Three bosons on a ring with a barrier

Three bosons (ħ = m = 1) move in the continuum on a ring of circumference 10, with −5 ≤ x ≤ 5, in the potential v(x) = 0.2χ[−0.25, 0.25], where χ is 1 on its interval and 0 elsewhere. They have the Gaussian repulsion w(r) = 4 exp(−4r²) along the chord r = (10/π)|sin(πΔx/10)|. E is the lowest level without flux. What does a flux Φ of half a quantum do?

Bounds, including those on one-particle levels, are rounded outwards (lower ones down, upper ones up). Gaps come from the printed numbers.

The lowest one-particle levels are:
Φ | orbital | free wavenumber | energy to first order in v | certified at least
0 | 1 | 0 | 0 + 0.010 | 0.008
0 | 2, 3 | ±(1/5)π | 0.197 + 0.010 ± 0.010 | 0.197, 0.216
0 | 4, 5 | ±(2/5)π | 0.790 + 0.010 ± 0.009 | 0.790, 0.809
½ | 1, 2 | ±(1/10)π | 0.049 + 0.010 ± 0.010 | 0.049, 0.067
Dropping w gives E ≥ 3 × 0.008 = 0.024.

A preliminary trial state gives E ≤ 0.41. Bazley's inequality w ≥ P[P(w + c)⁻¹P]⁻¹P − c holds for any projection P and shift c > 0. If P keeps the orbital products with energy under the cutoff 0.41 + 3c, all others stay at or above 0.41, and a finite matrix gives the bound. Projected singly, the pairs in the orbitals (1,1,1), even or odd under exchange, would trade means for harmonic means:
pair | number | ⟨w⟩ | 1/⟨1/(w + 0.2)⟩ − 0.2
(1,1) even | 3 | 0.363 | 0.041
First order is about 0.024 + 3 × 0.363 ≈ 1.113. The cutoff 1.01 keeps 13 states and gives 0.176. The best trial state's main configurations in the first eight orbitals have these uncertified weights.
orbitals | energy | in that matrix's lowest state | in the best trial state
(1,1,1) | 3 × 0.008 = 0.024 | 0.9317 | 0.6788
(1,2,2) | 0.008 + 2 × 0.197 = 0.402 | 0.0352 | 0.1080
(1,3,3) | 0.008 + 2 × 0.216 = 0.440 | 0.0277 | 0.0952
(2,3,4) | 0.197 + 0.216 + 0.790 = 1.203 | left out | 0.0340
(2,2,5) | 2 × 0.197 + 0.809 = 1.203 | left out | 0.0178
(1,4,4) | 0.008 + 2 × 0.790 = 1.588 | left out | 0.0154
(3,3,5) | 2 × 0.216 + 0.809 = 1.241 | left out | 0.0144
all others | – | 0.0054 | 0.0364

Rayleigh–Ritz gives upper bounds, and gaps are relative to w's effect, 0.367.
c | cutoff | states | lower | upper | gap | time
0.2 | 1.01 | 13 | 0.17 | 0.70 | 144% | 20 ms
0.7 | 2.51 | 47 | 0.31 | 0.43 | 33% | 20 ms
2 | 6.41 | 161 | 0.381 | 0.395 | 3.8% | 30 ms
5 | 15.41 | 574 | 0.39079 | 0.39164 | 0.23% | 0.12 s
10 | 30.41 | 1518 | 0.391385 | 0.391403 | 0.0049% | 1.2 s
At the fixed cutoff 15.41, c = 0.25 gives 0.38331, c = 2.5 gives 0.39010, c = 5 gives 0.39079 and c = 5.5 gives only the omitted states' 15.41 − 3 × 5.5 = −1.09. Altogether 0.391385 ≤ E ≤ 0.391403.

The same method encloses the other state.
state | bound without w | main orbitals and weight | lower | upper | minus E
lowest level at Φ = ½ | 0.147 | (1,2,2), 49% | 0.530836 | 0.530852 | [0.139433, 0.139467]
The flux raises the ground state by between 0.139433 and 0.139467.

Other repulsions give:
w | ground state at Φ = 0 | at Φ = ½ | shift
0.4 exp(−4r²) | [0.11494, 0.11510] | [0.25716, 0.25734] | [0.14206, 0.14240]
exp(−4r²) | [0.20424, 0.20477] | [0.34748, 0.34802] | [0.14271, 0.14378]
2 exp(−4r²) | [0.29647, 0.29739] | [0.43820, 0.43910] | [0.14081, 0.14263]
6 exp(−4r²) | [0.43858, 0.43912] | [0.57687, 0.57739] | [0.13775, 0.13881]